Sturmian bounds for H₈⁷⁺ as a piece of the square lattice

Nuclei 1–8, each of charge 1, are fixed in the xy plane at (0,1), (1,1), (1,2), (1,3), (2,0), (2,1), (2,2) and (3,2). An electron in ℝ³, at distances r₁, …, r₈ from them, has H = −½Δ − 1/r₁ − … − 1/r₈ in atomic units. We enclose its ground energy E.

Bounds are rounded outwards (lower ones down, upper ones up), and the ratios Mv/v up for E's lower bound and down for its upper one. Gaps and percentages of −E come from the printed bounds.

The point group C₄h makes the sites within {1,4,5,8} and {2,3,6,7} equivalent. The table gives the distances Rᵢⱼ, the potential of the other charges Zⱼ, and ⟨H⟩ (rounded up) in each nucleus's own 1s orbital. Distances, overlaps and matrices are shown rounded, but used unrounded.
site | to 1 | to 2 | to 3 | to 4 | to 5 | to 6 | to 7 | to 8 | Σ Zⱼ/Rᵢⱼ | 1s energy
1 | 0 | 1 | 1.41 | 2.24 | 2.24 | 2 | 2.24 | 3.16 | 3.86 | −3.91
2 | 1 | 0 | 1 | 2 | 1.41 | 1 | 1.41 | 2.24 | 5.36 | −4.80
Site 2 gives E ≤ −4.80, and merging all 8 units of charge gives E ≥ −32.

In the inner product of −½Δ + k²/2, k/rᵢ = Σₙ Pᵢₙ/n, where Pᵢₙ projects on the n² Sturmians of shell n about site i (hydrogen orbitals, all with exponent k). So H ≥ −k²/2 exactly when K = Σ ZᵢPᵢₙ/n is at most k (Birman–Schwinger). Past shell N, replacing 1/n by 1/(N+1) raises K and gives a lower bound on E, while replacing it by 0 gives an upper bound. As Σₙ Pᵢₙ = 1, either leaves a finite matrix.

For N = 1, K ≤ 4 + ½Σ ZᵢPᵢ₁, and that sum's nonzero eigenvalues are those of Mᵢⱼ = S(Rᵢⱼ)Zⱼ, with the overlap S(R) = (1+kR)e^(−kR). For a positive v, the top one lies between the least and greatest (Mv)ᵢ/vᵢ (Collatz–Wielandt). At k = 4.6, S(1) = 0.056, S(1.41) = 0.011, S(2) = 0.0010 and the rest are under 0.0005. Here are M, with its columns summed over equivalent sites, and a v:
M | 1,4,5,8 | 2,3,6,7 | v | Mv/v
1 | 1.001 | 0.069 | 1 | 1.070
2 | 0.069 | 1.124 | 1 | 1.193
So K ≤ 4 + 1.193/2 ≤ 4.6, and E ≥ −10.58.
For the upper bound, K ≥ Σ ZᵢPᵢ₁. At k = 2.2, S(1) = 0.355, S(1.41) = 0.183, S(2) = 0.066, S(2.24) = 0.043 and S(3.16) = 0.0076. Here are M, with its columns summed over equivalent sites, and a v:
M | 1,4,5,8 | 2,3,6,7 | v | Mv/v
1 | 1.094 | 0.647 | 1 | 2.388
2 | 0.647 | 1.892 | 2 | 2.215
So K reaches 2.215 ≥ 2.2, and E ≤ −2.42.

More shells, with k tuned, give these bounds in interval arithmetic. Only functions invariant under C₄h are needed, as the ground state is positive.
N | functions | tail 8/(N+1) | lower | upper | gap/(−E) | time
1 | 2 | 4 | −10.5 | −2.4 | 135% | 30 ms
2 | 8 | 8/3 | −6.89 | −3.92 | 50% | 20 ms
3 | 20 | 2 | −6.19 | −5.01 | 20% | 20 ms
4 | 40 | 8/5 | −6.05 | −5.64 | 6.9% | 30 ms
6 | 112 | 8/7 | −5.999 | −5.950 | 0.82% | 40 ms
8 | 240 | 8/9 | −5.991 | −5.974 | 0.28% | 0.1 s
12 | 728 | 8/13 | −5.9870 | −5.9818 | 0.087% | 0.7 s
16 | 1632 | 8/17 | −5.9860 | −5.9836 | 0.040% | 4.4 s
17 | 1938 | 4/9 | −5.9859 | −5.9839 | 0.033% | 7.6 s
From N = 8 to 17 the gap falls like N^−2.8. The upper bound passes site 2's −4.80 by N = 3. An uncertified Ritz calculation in 380 Gaussians gives −5.9850.

A cut only misprices the weight beyond it. Here, uncertified, are the N = 17 trial state's weights ⟨Pᵢₙ⟩ in percent, the Gaussians' ⟨1/rᵢ⟩ = −∂E/∂Zᵢ, and the same derivative of the N = 2 lower bound.
site | n=1 | 2 | 3 | 4 | 5 | 6 | n>6 | ⟨1/rᵢ⟩ | at N=2
1 | 2.6 | 11.9 | 28.7 | 32.2 | 16.7 | 4.5 | 3.4 | 0.653 | 1.04
2 | 25.8 | 38.1 | 26.7 | 7.2 | 1.1 | 0.4 | 0.7 | 1.19 | 1.55
So ⟨−½Δ⟩ ≈ −5.985 + 4×0.653 + 4×1.19 ≈ 1.4. Cutting only some sites from 12 shells to 2 drops the lower bound from −5.987 to −6.643 for {1,4,5,8} (11% of −E) and −6.094 for {2,3,6,7} (1.8%).

Changing the charge of {2,3,6,7}, at N = 12:
charge | E
0.25 | [−2.8085, −2.8058]
0.5 | [−3.7647, −3.7623]
0.75 | [−4.8318, −4.8286]
1 | [−5.9870, −5.9818]
1.25 | [−7.2109, −7.2027]
1.5 | [−8.490, −8.477]
E is concave in it, with slope −4⟨1/r₂⟩. So the chords from 1 to 0.75 and 1.25 prove 1.1 ≤ ⟨1/r₂⟩ ≤ 1.23.